Density-matrix conditions for an 11-site piece of the triangular lattice in the extended Hubbard model

The sites, with one orbital each, lie on a triangular grid:

   1   2   3   4   5
 6       7       8   9
  10  11

The 14 nearest-neighbour bonds are 1–2–3–4–5, 8–9, 10–11, 1–6, 2–7, 3–7, 4–8, 5–8, 5–9, 6–10 and 7–11. The Hamiltonian is H = −t Σ hᵢⱼ + U Σ nᵢ↑nᵢ↓ + V Σ (nᵢ − 1)(nⱼ − 1), where hᵢⱼ = Σσ (c†ᵢσ cⱼσ + h.c.) hops along a bond. Here t = 1, U = 6 and V = 3 on the bonds, so energies are in units of t.

We bound E₀, the lowest energy of this finite lattice model with nine electrons and any spin, by minimizing ⟨H⟩ under conditions that every two-electron density matrix obeys. The dual solutions are verified in interval arithmetic.

Bounds are rounded outwards (lower ones down, upper ones up, after a tiny safety margin that can shift even round values). Gaps, gains and their percentages come from the printed numbers.

The one-electron levels are −2.757, −2.332, −1.447, −1, −0.288, 0.603, 1 (twice), 1.269, 1.952 and 2, so nine free electrons leave an open shell, with one in the orbital at −0.288. The best determinant found gives E₀ ≤ −9.909 and a Lanczos vector of spin 1/2 over 152,460 determinants gives E₀ ≤ −11.607, a correlation energy of 1.698.

Averaged over spin rotations and the four permutations of the sites that preserve H, the one- and two-electron density matrices have 1495 distinct entries, which fix ⟨H⟩ and are tied by ⟨Σnᵢ⟩ = 9 and ⟨c†c(Σnᵢ − 9)⟩ = 0. Condition D asks for ⟨A†A⟩ ≥ 0 for every combination A of products cc, which gives blocks of 66 singlet and 55 triplet pairs. Alone, it lets all 36 electron pairs take the ground state of two electrons with the one-body terms divided by 8, after the products of charges are expanded. That energy is at least −2.7672 for a singlet and −2.7671 for a triplet, so E₀ ≥ 42 + 36×(−2.7672) = −57.6192. This puts 4.56 electrons in one orbital.

Q does the same for c†c†, and G for c†c less a constant, with 121 charge and 121 spin operators. T1 and T2 ask for ⟨A†A + AA†⟩ ≥ 0 with A made of ccc or of c†cc, in which three-electron terms cancel. Here their terms lie on at most two sites or on one of the 17 connected triples. Symmetry splits the blocks further.

conditions | largest block | seconds | E₀ ≥ | gap/correlation energy
DQ | 35 | 2.1 | −32.499 | 1230%
DG | 59 | 3.5 | −12.662 | 62%
DQG | 59 | 3.6 | −12.623 | 60%
DQG + T1 | 69 | 5.5 | −12.517 | 54%
DQG + T2 terms within a bond | 59 | 5.0 | −12.622 | 60%
DQG + T2 terms on any two sites | 163 | 8.0 | −12.579 | 57%
DQG + T1 + T2 | 214 | 9.7 | −12.357 | 44%
DQG at Sᶻ = ½, without the spin average | 117 | 52 | −12.512 | 53%

The optima found violate the missing conditions by these lowest eigenvalues, for A with a unit vector of coefficients over distinct products of spin orbitals.

optimum | Q (singlet, triplet) | G (charge, spin) | T1 (spin ½, 3/2) | T2 (spin ½, 3/2)
D | −3.4, −3.4 | −15, −16 | −3.4, −1.6 | −12, −12
DQ | imposed | −2.6, −0.91 | −0.50, −0.50 | −2.5, −0.53
DG | −0.13, −0.0014 | imposed | −0.060, −0.017 | −0.057, −0.032
DQG | imposed | imposed | −0.025, −0.019 | −0.032, −0.031
DQG + T1 | imposed | imposed | imposed | −0.023, −0.018

A most violated T2 operator at the DQG optimum has 2%, 67% and 31% of its weight on one, two and three sites. Of the 0.266 that T1 and T2 gain together, T1 alone brings 40% and T2 within bonds 0.4%. Taking one block out of DQG lowers its unrounded bound by 19.872 for G's charge block, 0.386 for G's spin block, 0.177 for D's triplets, 0.106 for D's singlets and 0.039 for Q's singlets, and by under 0.001 for Q's triplets. Some of the uncertified optimal moments compare with the symmetry-averaged trial state's as follows.

moment | DQ | DQG | all five | trial state
⟨n₁⟩ | 0.498 | 0.799 | 0.810 | 0.905
⟨n₂⟩ | 0.966 | 0.895 | 0.881 | 0.859
⟨n₃⟩ | 0.994 | 0.673 | 0.699 | 0.735
⟨n₄⟩ | 0.998 | 1.037 | 1.019 | 0.947
⟨n₅⟩ | 0.997 | 0.667 | 0.679 | 0.634
⟨n₁↑n₁↓⟩ | 0.0001 | 0.081 | 0.095 | 0.159
⟨n₂↑n₂↓⟩ | 0.001 | 0.134 | 0.139 | 0.146
⟨n₃↑n₃↓⟩ | 0.0001 | 0.071 | 0.082 | 0.088
⟨n₄↑n₄↓⟩ | 0.000 | 0.192 | 0.192 | 0.116
⟨n₅↑n₅↓⟩ | 0.000 | 0.044 | 0.053 | 0.056
⟨h₁₂⟩ | 0.263 | 0.926 | 0.955 | 1.069
⟨h₁₆⟩ | 0.843 | 1.053 | 1.064 | 1.277
⟨h₂₃⟩ | 0.019 | 0.903 | 0.898 | 1.051
⟨h₂₇⟩ | 0.005 | 0.855 | 0.850 | 0.673
⟨h₃₄⟩ | 0.006 | 0.832 | 0.891 | 0.699
⟨S₁·S₂⟩ | −0.0004 | −0.182 | −0.178 | −0.171
⟨S₁·S₆⟩ | −0.001 | −0.241 | −0.228 | −0.262
⟨S₂·S₃⟩ | −0.0001 | −0.150 | −0.136 | −0.170
⟨S₂·S₇⟩ | −0.00006 | −0.131 | −0.115 | −0.034
natural occupation 4 | 1.000 | 1.495 | 1.499 | 1.837
natural occupation 5 | 1.000 | 1.209 | 1.156 | 0.997
natural occupation 6 | 0.999 | 0.194 | 0.190 | 0.157

As the electron number N varies, the first three rungs give these lower bounds.

N | best determinant | trial spin | E₀ ≤ | DQ | DG | DQG | last gap/correlation energy
5 | −1.797 | 1/2 | −2.574 | −5.467 | −2.701 | −2.697 | 16%
6 | −6.150 | 1 | −7.164 | −13.419 | −7.494 | −7.493 | 32%
7 | −8.495 | 1/2 | −9.706 | −20.764 | −10.529 | −10.518 | 67%
8 | −9.937 | 1 | −11.290 | −27.008 | −12.232 | −12.204 | 68%
9 | −9.909 | 1/2 | −11.607 | −32.499 | −12.662 | −12.623 | 60%
10 | −9.173 | 0 | −11.023 | −37.700 | −11.750 | −11.738 | 39%
11 | −6.674 | 1/2 | −8.310 | −42.001 | −9.176 | −9.088 | 48%